Raising a lower bound with cutting planes, one fixed square at a time: 7 electrons in 5 orbitals of the radical [CH]=C1CO1

The radical C₃H₃O (SMILES [CH]=C1CO1, with its heavy atoms numbered from the left). Bond lengths in Å: C1–C2 1.26. We keep 7 electrons in 5 localized ROHF/6-31G* orbitals of the doublet, and freeze the other 22. Filled in the mean field: 1 = sp(O), 2 = p(O), 3 = π(C1–C2). Half filled: 4 = sp(C1). Empty: 5 = π*(C1–C2).

Let a_p and b_p remove an up and a down electron from orbital p, and E_pq = a_p†a_q + b_p†b_q. Then H = Σ h_pq E_pq + ½ Σ (pq|rs) (E_pq E_rs − δ_qr E_ps) is defined by these rounded integrals, with h_pq = h_qp and (pq|rs) = (qp|rs) = (rs|pq). Any others are set to zero. That can drop small repulsion integrals, apart from their mean field, which we add to h. With that and the rounding, this H is only a model of the active space. Energies are in millihartree.
h11 = −3752, h22 = −3341, h33 = −2310, h44 = −2096, h55 = −2083, h14 = −32, h23 = −101, h25 = −194, h35 = 166
(11|11) = 879, (11|22) = 703, (11|33) = 237, (11|44) = 213, (11|55) = 282, (22|22) = 738, (22|33) = 268, (22|44) = 229, (22|55) = 318, (33|33) = 481, (33|44) = 417, (33|55) = 477, (44|44) = 540, (44|55) = 416, (55|55) = 506
(12|12) = 103, (14|14) = 6, (15|15) = 8, (23|23) = 7, (24|24) = 2, (25|25) = 32, (34|34) = 18, (35|35) = 133, (45|45) = 18
(11|14) = 42, (11|23) = 8, (11|25) = 105, (11|35) = −55, (22|14) = 21, (22|23) = 16, (22|25) = 98, (22|35) = −67, (33|14) = −16, (33|23) = −3, (33|25) = −40, (33|35) = 2, (44|14) = −21, (44|23) = −17, (44|25) = −33, (44|35) = 84, (55|14) = −13, (55|23) = 3, (55|25) = −35, (55|35) = −21
(12|13) = −4, (12|15) = 28, (14|25) = 9, (14|35) = −5, (23|35) = −26, (24|34) = −3, (24|45) = −3, (25|35) = −6, (34|45) = 16

E₀ is the lowest energy of this finite-basis H for 7 electrons with total spin 1/2. ⟨H⟩ is linear in the moments γ_pq = ⟨E_pq⟩ and Γ(pq|rs) = ⟨E_pq E_rs⟩ − δ_qr γ_ps, the spin-free one- and two-electron reduced density matrices (RDMs). As H is real, we can take the state to be real, with γ_pq = γ_qp and Γ(pq|rs) = Γ(rs|pq) = Γ(qp|sr). Minimizing ⟨H⟩ over all values of the moments that meet a chosen set of necessary conditions is a semidefinite program, and gives a lower bound (the variational 2-RDM method, or bootstrap).

Our operators are the excitations E_pq, the triplet excitations M_pq = √6 b_p†a_q, the singlet pairs S_pq = b_q a_p + b_p a_q, the triplet pairs T_pq = √6 a_q a_p, the hole pairs S† and T†, and c_p = √2 a_p and c†. The square roots only clear fractions. Averaging a state over all directions of its spin leaves γ and Γ unchanged, so we always do so, for trial states too. Then γ and Γ determine the averages of our operators' products, through ⟨a_p†a_q⟩ = γ_pq/2, ⟨a_p†b_r†b_s a_q⟩ = [2Γ(pq|rs) + Γ(ps|rq)]/6 and ⟨a_p†a_r†a_s a_q⟩ = [Γ(pq|rs) − Γ(ps|rq)]/6, and the same with a and b exchanged.

The N-representability conditions that we impose are:
- Sum rules, two for the number of electrons and one for the total spin: Σ γ_pp = 7, Σ_r Γ(pq|rr) = 6γ_pq and Σ Γ(pq|qp) = −12.
- The square O†O has ⟨O†O⟩ ≥ 0 for every real combination O of the operators in a chosen basis, so that their moment matrix ⟨A†B⟩ is positive semidefinite. It has a block for each type of operator, and the constant 1 counts as type E. Complete blocks give the P (S, T), Q (S†, T†) and G (E, M) conditions.

For a cubic operator O, the three-body terms cancel in the anticommutator {O†, O} = O†O + OO†, which we take as its square. So ⟨{O†, O}⟩ ≥ 0 is one more condition on the same moments (Erdahl). Cubic operators in the basis get blocks of their own, with entries ⟨{A†, B}⟩. The blocks Ec and Ma hold the products E_pq c_r (spin 1/2) and M_pq a_r (spin 3/2), and if complete they give the T2 condition. Sc and Ta hold S_pq c_r (spin 1/2) and T_pq a_r (spin 3/2), and give T1. Not all are independent, as S_pq c_r + S_qr c_p + S_rp c_q = 0.

This H is small enough to diagonalize, so we do that first. To make a trial state, we take the main kets of the exact lowest state, and optimize and round their amplitudes. This trial state, which we don't normalize, gives an upper bound. In its kets, pq creates the singlet pair a_p†b_q† + a_q†b_p†, pp creates a_p†b_p†, and a lone p creates a_p†.
ψ = 1000|11 22 33 4⟩ − 169|11 22 55 4⟩ + 65|11 22 45 3⟩ + 24|11 22 35 4⟩ − 21|11 23 55 4⟩ − 19|11 33 55 4⟩ − 15|11 33 45 2⟩ − 6|11 25 33 4⟩ + 5|25 33 44 1⟩ − 3|22 35 44 1⟩ − 2|22 33 55 4⟩
Its energy is U ≈ −12525.056, and its correlation energy, counted from its first ket, is 25. The orbitals hold 2.00, 2.00, 1.94, 1.00 and 0.06 electrons. By the gap we mean U minus the lower bound, and by a gain or loss a rise or fall of the lower bound. We also use E₀ to judge our progress and decide when to stop.

We start with every linear and quadratic operator in the basis. The bound is then −12525.726.

Instead of enlarging the basis, we now add cutting planes: single conditions ⟨{O†, O}⟩ ≥ 0, in which O has up to 5 terms with fixed coefficients. The most violated cut on a few operators is the lowest eigenvector of their moment matrix at the minimizer. We also try 1 − θ times that matrix plus θ times the trial state's, which favours an O that nearly annihilates ψ. The eigenvectors are scaled and rounded to integers.

If the square averages to −v at the minimizer and to s in ψ, then moving the minimizer a fraction v/(v + s) of the way to ψ satisfies the cut. So its gain has the ceiling gap × v/(v + s). At each step we search the cubic operators for small sets that give a violated cut, and shortlist up to ten by cheap estimates that use ψ. We make their cuts for θ = 0, 0.5, 0.8 and 0.95, and discard any that the minimizer satisfies. We try the rest by solving again, and keep the best. Those that we show or work through are picked afterwards: the winner, and a random sample that favours cuts from the same set. Choices are made before rounding, and ties or very near ties are broken arbitrarily. Gains, losses and computed bounds follow from the rounded gaps, so a very small gain or loss shows as zero. Moments, matrix entries, weights and other diagnostics are each rounded from unrounded values, so they can disagree in the last digits, or show as zero when small. Numbers are computed in floating point unless they are called proved. Proved bounds are rounded outwards, and the windows between them come from the printed numbers, as do percentages. By the minimizer we mean the optimal moments, taken near their analytic centre if they aren't unique.

The dual solution is a certificate: it writes ⟨H⟩ as the bound plus nonnegative terms, such as weighted squares. A term's slack is its value in ψ, so the slacks add up to the gap and show where the bound, or ψ, falls short. In a tight certificate, an operator's square can therefore have a large weight only if the operator nearly annihilates ψ. A certificate's split into squares isn't unique, so squares that we quote in different places can come from different splits.

Step 1. The gap is 0.670. We try 17 cuts, and show 8.
The minimizer has Γ(45|54) = −0.039 (−0.024 in ψ; coefficient 18 in ⟨H⟩, counting every term with this moment) and Γ(34|45) = −0.131 (−0.104 in ψ; coefficient 32 in ⟨H⟩). For A = S45c3, B = S33c4 and C = S55c4,
⟨{A†, A}⟩ = 4 − 2γ33 − 2γ44 − 2γ55 + Γ(33|44) + Γ(33|55) + 2Γ(44|55) + 2Γ(45|54) = −0.0067
⟨{A†, B}⟩ = 2γ35 − 2Γ(33|35) − 2Γ(34|45) − 2Γ(35|44) = 0.298, ⟨{B†, B}⟩ = 8 − 8γ33 − 4γ44 + 4Γ(33|33) + 4Γ(33|44) = 3.99
⟨{A†, C}⟩ = 2γ35 + 2Γ(34|45) − 2Γ(35|55) = −0.297, ⟨{B†, C}⟩ = 4Γ(35|35) = −1.32, ⟨{C†, C}⟩ = 8 − 4γ44 − 8γ55 + 4Γ(44|55) + 4Γ(55|55) = 3.99
In ψ, these entries are 0.0245; 0.24, 3.97; −0.24, −1.30, 3.97.
θ | O | ⟨{O†, O}⟩ | in ψ | ceiling | gain
0 | 15A − B + C | −8.7 | 1.7 | 0.56 | 0.040
0.5 | 17A − B + C | −12 | 1.3 | 0.60 | 0.042
0.8 | 19A − B + C | −14 | 1.1 | 0.62 | 0.042
0.95 | 20A − B + C | −16 | 1.1 | 0.63 | 0.042
0.5 | 6 E45c3 − 3 E43c5 + E43c3 − E45c5 | −2.2 | 0.28 | 0.59 | 0.140
0.5 | 9 E45c3 + E43c3 − E45c5 | −3.1 | 0.29 | 0.61 | 0.041
0.5 | 10 M33a5 − M43a4 | −1.8 | 1.3 | 0.39 | 0.079
0 | 11 S45c3 − 6 S34c5 − S33c4 + S55c4 | −8.0 | 1.3 | 0.58 | 0.154
We keep the square of 11 S45c3 − 6 S34c5 − S33c4 + S55c4. To see why S45c3 and S33c4 go together, note that S45c3|11 22 45 3⟩ = S33c4|11 22 33 4⟩ and S45c3|11 22 35 4⟩ = −0.5 S33c4|11 22 33 4⟩. In ψ, |11 22 45 3⟩, |11 22 35 4⟩ and |11 22 33 4⟩ have amplitudes 65, 24 and 1000, so they cancel in S45c3 − 0.053 S33c4. Its square averages to 0.010 in ψ, against 0.024 for S45c3 alone.

Step 2. The gap is 0.516. We try 17 cuts, and show 9.
Terms with most slack, taking at most one from each block: the square of M35 − 0.17 M53 − 0.16 M25 + 0.14 M33 + … with weight 109 has 0.23; the square of S35 − 0.28 S55 − 0.15 S25 − 0.09 S44 + … with weight 156 has 0.11.
The minimizer has Γ(34|43) = −0.986 (−0.964 in ψ; coefficient 18 in ⟨H⟩). For A = S34c5 and B = S33c4,
⟨{A†, A}⟩ = 4 − 2γ33 − 2γ44 − 2γ55 + 2Γ(33|44) + Γ(33|55) + 2Γ(34|43) + Γ(44|55) = −0.028
⟨{A†, B}⟩ = 2γ35 − 2Γ(33|35) + 2Γ(34|45) = −0.214, ⟨{B†, B}⟩ = 8 − 8γ33 − 4γ44 + 4Γ(33|33) + 4Γ(33|44) = 3.99
In ψ, these entries are 0.017; −0.20, 3.97.
θ | O | ⟨{O†, O}⟩ | in ψ | ceiling | gain
0 | 13A + B | −6.3 | 1.6 | 0.41 | 0.090
0.5 | 15A + B | −8.7 | 1.8 | 0.43 | 0.101
0.8 | 16A + B | −10 | 1.9 | 0.43 | 0.105
0.95 | 17A + B | −11 | 2.1 | 0.43 | 0.107
0.95 | 12 E34c3 + 6 E33c4 + E54c3 | −5.4 | 1.2 | 0.42 | 0.099
0 | 7 E43c5 − E43c3 | −1.9 | 0.42 | 0.42 | 0.090
0.95 | 9 E43c5 + E45c5 | −3.1 | 0.57 | 0.44 | 0.100
0.95 | 3 S35c4 − S34c5 | −0.22 | 0.027 | 0.46 | 0.107
0.8 | 16 S34c5 − S55c4 | −10 | 1.9 | 0.43 | 0.105
We keep the square of 17 S34c5 + S33c4. Note that S34c5|11 22 45 3⟩ = −0.5 S33c4|11 22 33 4⟩ and S34c5|11 22 35 4⟩ = −0.5 S33c4|11 22 33 4⟩. In ψ, |11 22 45 3⟩, |11 22 35 4⟩ and |11 22 33 4⟩ have amplitudes 65, 24 and 1000, so they cancel in S34c5 + 0.044 S33c4. Its square averages to 0.0072 in ψ, against 0.017 for S34c5 alone.

Step 3. The gap is 0.409. We try 18 cuts, and show 6.
The minimizer has Γ(33|55) = 0.0081 (0.0101 in ψ). For A = E43c5, B = E43c3 and C = E45c5,
⟨{A†, A}⟩ = 2γ44 + Γ(33|55) + 2Γ(34|43) − Γ(44|55) = 0.0107
⟨{A†, B}⟩ = Γ(33|35) − Γ(34|45) − Γ(35|44) = 0.1004, ⟨{B†, B}⟩ = γ44 + Γ(33|33) − Γ(33|44) = 1.00
⟨{A†, C}⟩ = Γ(34|45) + Γ(35|55) = −0.100, ⟨{B†, C}⟩ = Γ(35|35) = −0.33, ⟨{C†, C}⟩ = γ44 − Γ(44|55) + Γ(55|55) = 1.00
In ψ, these entries are 0.0172; 0.1008, 0.99; −0.1008, −0.326, 0.99.
θ | O | ⟨{O†, O}⟩ | in ψ | ceiling | gain
0 | 12A − B + C | −0.61 | 0.27 | 0.284 | 0.032
0.95 | 13A − B + C | −0.74 | 0.30 | 0.291 | 0.035
0.95 | 18 E43c5 + 5 E45c3 − 2 E42c5 − E43c3 + E45c5 | −1.3 | 0.26 | 0.34 | 0.033
0.5 | 16 S34c5 − 8 S45c3 − 3 S24c5 + S33c4 − S55c4 | −3.3 | 0.65 | 0.34 | 0.110
0.5 | 16 S34c5 − 7 S45c3 + S33c4 − S55c4 | −2.2 | 0.93 | 0.287 | 0.077
0 | 24 S34c5 + S33c4 − S55c4 | −3.0 | 1.2 | 0.292 | 0.042
We keep the square of 16 S34c5 − 8 S45c3 − 3 S24c5 + S33c4 − S55c4. Since S24c5 takes an electron from the nearly empty π*(C1–C2), and its adjoint puts an electron into the nearly full p(O), both nearly annihilate ψ, and its square averages to only 0.063 there.

Step 4. The gap is 0.299. We try 17 cuts, and show 6.
Terms with most slack: the square of M35 − 0.17 M53 − 0.15 M25 − 0.1 M33 + … with weight 70 has 0.11; the square of S45c3 − 0.55 S34c5 − 0.09 S33c4 + 0.09 S55c4 with weight 9.4 has 0.10; the square of S34c5 − 0.5 S45c3 − 0.19 S24c5 + 0.06 S33c4 + … with weight 10 has 0.026.
The minimizer has Γ(45|54) = −0.029 (−0.024 in ψ; coefficient 18 in ⟨H⟩). For A = E45c3, B = E43c3 and C = E45c5,
⟨{A†, A}⟩ = 2γ44 − Γ(33|44) + Γ(33|55) + 2Γ(45|54) = 0.01325
⟨{A†, B}⟩ = Γ(33|35) + Γ(34|45) = −0.115, ⟨{B†, B}⟩ = γ44 + Γ(33|33) − Γ(33|44) = 0.99
⟨{A†, C}⟩ = −Γ(34|45) − Γ(35|44) + Γ(35|55) = 0.1156, ⟨{B†, C}⟩ = Γ(35|35) = −0.328, ⟨{C†, C}⟩ = γ44 − Γ(44|55) + Γ(55|55) = 0.995
In ψ, these entries are 0.0244; −0.120, 0.99; 0.120, −0.33, 0.99.
θ | O | ⟨{O†, O}⟩ | in ψ | ceiling | gain
0 | 11A + B − C | −0.83 | 0.31 | 0.218 | 0.067
0 | 15 E54c5 + 7 E55c4 + E34c5 + E53c4 + E54c3 | −1.9 | 0.46 | 0.241 | 0.070
0.8 | 32 E45c3 + 3 E43c3 − 3 E45c5 − E42c3 | −8.5 | 1.6 | 0.252 | 0.119
0.5 | 25 M33a4 − 3 M23a4 − 3 M32a4 + M34a5 − M53a4 | −4.7 | 0.21 | 0.286 | 0.132
0.95 | 40 S45c3 + 19 S35c4 − 2 S33c4 + 2 S55c4 − S24c3 | −2.7 | 3.1 | 0.139 | 0.052
0 | 21 S45c3 − S33c4 + S55c4 | −3.1 | 1.2 | 0.216 | 0.066
We keep the square of 25 M33a4 − 3 M23a4 − 3 M32a4 + M34a5 − M53a4. Note that M33a4|11 22 45 3⟩ = M53a4|11 22 33 4⟩ and M33a4|11 22 35 4⟩ = −M53a4|11 22 33 4⟩. In ψ, |11 22 45 3⟩, |11 22 35 4⟩ and |11 22 33 4⟩ have amplitudes 65, 24 and 1000, so they cancel in M33a4 − 0.041 M53a4. Its square averages to 0.0059 in ψ, against 0.012 for M33a4 alone.

Step 5. The gap is 0.167. We try 5 cuts, and show 4.
Slack in each block or other part of the certificate, leaving out any that rounds to zero: E 0.011, M 0.016, S 0.005, S† 0.022, T† 0.011, cuts 0.102.
The minimizer has Γ(34|45) = −0.119 (−0.104 in ψ; coefficient 32 in ⟨H⟩). For A = E43c5, B = E45c3, C = E43c3, D = E45c5 and F = E42c3,
⟨{A†, A}⟩ = 2γ44 + Γ(33|55) + 2Γ(34|43) − Γ(44|55) = 0.0198
⟨{A†, B}⟩ = −γ44 − Γ(34|43) + Γ(35|53) − Γ(45|54) = −0.0230, ⟨{B†, B}⟩ = 2γ44 − Γ(33|44) + Γ(33|55) + 2Γ(45|54) = 0.0289
⟨{A†, C}⟩ = Γ(33|35) − Γ(34|45) − Γ(35|44) = 0.1165, ⟨{B†, C}⟩ = Γ(33|35) + Γ(34|45) = −0.1336, ⟨{C†, C}⟩ = γ44 + Γ(33|33) − Γ(33|44) = 0.992
⟨{A†, D}⟩ = Γ(34|45) + Γ(35|55) = −0.1163, ⟨{B†, D}⟩ = −Γ(34|45) − Γ(35|44) + Γ(35|55) = 0.1338, ⟨{C†, D}⟩ = Γ(35|35) = −0.325, ⟨{D†, D}⟩ = γ44 − Γ(44|55) + Γ(55|55) = 0.992
⟨{A†, F}⟩ = Γ(23|35) − Γ(24|45) = −0.032, ⟨{B†, F}⟩ = 2Γ(24|45) + Γ(25|33) = 0.066, ⟨{C†, F}⟩ = Γ(23|33) + Γ(24|43) = 0.00, ⟨{D†, F}⟩ = Γ(25|35) = 0.04, ⟨{F†, F}⟩ = 2γ44 + Γ(22|33) + 2Γ(24|42) − Γ(33|44) = 1.94
In ψ, these entries are 0.0172; −0.0195, 0.0244; 0.1008, −0.1200, 0.993; −0.1008, 0.1200, −0.326, 0.993; −0.025, 0.051, 0.00, 0.04, 1.94.
θ | O | ⟨{O†, O}⟩ | in ψ | ceiling | gain
0 | 24A − 17B − 4C + 4D + F | −1.9 | 3.1 | 0.063 | 0.001
0.5 | 29A − 16B − 4C + 4D + F | −2.4 | 2.7 | 0.079 | 0.002
0.8 | 40 M54a5 − M34a5 + M53a4 | −1.1 | 0.85 | 0.094 | 0.001
0 | 24 S34c5 − 17 S45c3 + 2 S33c4 − 2 S55c4 + S24c3 | −1.6 | 3.2 | 0.056 | 0.001
We keep the square of 29 E43c5 − 16 E45c3 − 4 E43c3 + 4 E45c5 + E42c3. Note that E43c5|11 22 45 3⟩ = E43c3|11 22 33 4⟩ and E43c5|11 22 35 4⟩ = E43c3|11 22 33 4⟩. In ψ, |11 22 45 3⟩, |11 22 35 4⟩ and |11 22 33 4⟩ have amplitudes 65, 24 and 1000, so they cancel in E43c5 − 0.089 E43c3. Its square averages to 0.0071 in ψ, against 0.017 for E43c5 alone.

Step 6. The gap is 0.165. We try 6 cuts, and show 4.
For A = M33a4, B = M23a4, C = M32a4, D = M34a5 and F = M53a4,
⟨{A†, A}⟩ = 3γ33 − 3Γ(33|33) − Γ(33|44) − 2Γ(34|43) = 0.01086
⟨{A†, B}⟩ = 3γ23 − 3Γ(23|33) − 2Γ(23|44) − Γ(24|43) = 0.00843, ⟨{B†, B}⟩ = 3γ22 − 2Γ(22|33) − 2Γ(22|44) − Γ(23|32) − Γ(24|42) + Γ(33|44) − Γ(34|43) = 0.0881
⟨{A†, C}⟩ = −3Γ(23|33) + Γ(23|44) − Γ(24|43) = 0.00859, ⟨{B†, C}⟩ = −3Γ(23|23) = −0.0210, ⟨{C†, C}⟩ = 3γ33 − 2Γ(22|33) + Γ(22|44) − Γ(23|32) − Γ(24|42) − 2Γ(33|44) − Γ(34|43) = 0.0885
⟨{A†, D}⟩ = 3Γ(33|35) + Γ(34|45) − Γ(35|44) = −0.1296, ⟨{B†, D}⟩ = 3Γ(23|53) = 0.001, ⟨{C†, D}⟩ = Γ(23|35) + Γ(24|45) + 2Γ(25|33) − Γ(25|44) = 0.031, ⟨{D†, D}⟩ = 3γ33 − 2Γ(33|44) − 2Γ(33|55) − Γ(34|43) − Γ(35|53) + Γ(44|55) − Γ(45|54) = 2.98
⟨{A†, F}⟩ = 3γ35 − 3Γ(33|35) − Γ(34|45) − 2Γ(35|44) = 0.1299, ⟨{B†, F}⟩ = 3γ25 − Γ(23|35) − Γ(24|45) − 2Γ(25|33) − 2Γ(25|44) = −0.0315, ⟨{C†, F}⟩ = −3Γ(23|53) = −0.001, ⟨{D†, F}⟩ = 3Γ(35|35) = −0.978, ⟨{F†, F}⟩ = 3γ55 + Γ(33|44) − 2Γ(33|55) − Γ(34|43) − Γ(35|53) − 2Γ(44|55) − Γ(45|54) = 2.98
In ψ, these entries are 0.01233; 0.00796, 0.0889; 0.00805, −0.0186, 0.0888; −0.1391, 0.001, 0.029, 2.98; 0.1391, −0.029, −0.001, −0.978, 2.98.
θ | O | ⟨{O†, O}⟩ | in ψ | ceiling | gain
0 | 29A − 4B − 4C + D − F | −0.31 | 0.20 | 0.100 | 0.004
0.5 | 28A − 4B − 4C + D − F | −0.28 | 0.19 | 0.098 | 0.005
0 | 28 E45c3 − 22 E43c5 + 4 E43c3 − 4 E45c5 − E42c3 | −1.5 | 2.8 | 0.058 | 0.006
0.5 | 32 S45c3 − 15 S34c5 − 2 S33c4 + 2 S55c4 − S24c3 | −1.3 | 2.6 | 0.055 | 0.002
We keep the square of 28 E45c3 − 22 E43c5 + 4 E43c3 − 4 E45c5 − E42c3. Note that E45c3|11 22 45 3⟩ = −2 E43c3|11 22 33 4⟩ and E45c3|11 22 35 4⟩ = E43c3|11 22 33 4⟩. In ψ, |11 22 45 3⟩, |11 22 35 4⟩ and |11 22 33 4⟩ have amplitudes 65, 24 and 1000, so they cancel in E45c3 + 0.11 E43c3. Its square averages to 0.010 in ψ, against 0.024 for E45c3 alone.

With 6 cuts, the bound is −12525.215 and the gap is 0.159. We stop here, because our limited search finds no candidate that gains much, though a wider one might. These are the cuts' weights in the final certificate, and what each is now worth:
step | gain when added | weight now | loss if removed now
1 | 0.154 | 0 | 0.000
2 | 0.107 | 0 | 0.000
3 | 0.110 | 0.11 | 0.058
4 | 0.132 | 0.034 | 0.041
5 | 0.002 | 0.0033 | 0.007
6 | 0.006 | 0.0064 | 0.006
Putting the cuts' terms into the basis instead (15 more operators), so that the solver can choose the coefficients, leaves a gap of 0.149.

For comparison, we can always take the most violated cut that we find, with θ = 0. To offset the factors √6, we divide the violations in blocks Ma and Ta by 1.5 before comparing them. That gives these cuts and gaps: 11 S45c3 − 6 S34c5 − S33c4 + S55c4 → 0.516; S34c5 − S35c4 → 0.418; 15 S34c5 − 7 S45c3 − 3 S24c5 + S33c4 − S55c4 → 0.313; 20 S45c3 − 9 S35c4 − S24c3 − S33c4 + S55c4 → 0.228; 8 E45c3 − 4 E43c5 + E43c3 − E45c2 − E45c5 → 0.186; 19 E45c3 − 15 E43c5 + 3 E43c3 − 3 E45c5 − E42c3 → 0.183. After as many cuts, the search above had 0.159.

Completing every cubic block would leave a gap of 0.015.

The sum-of-squares certificate for the conditions that we chose, rounded to rational numbers and verified in exact arithmetic, proves E₀ ≥ −12525.216.

With the trial state, we have proved −12525.216 ≤ E₀ ≤ −12525.056, a window of 0.160, or 0.64% of ψ's correlation energy. Our earlier diagonalization gave E₀ ≈ −12525.068, so the lower bound is off by 0.148 and the upper by 0.012.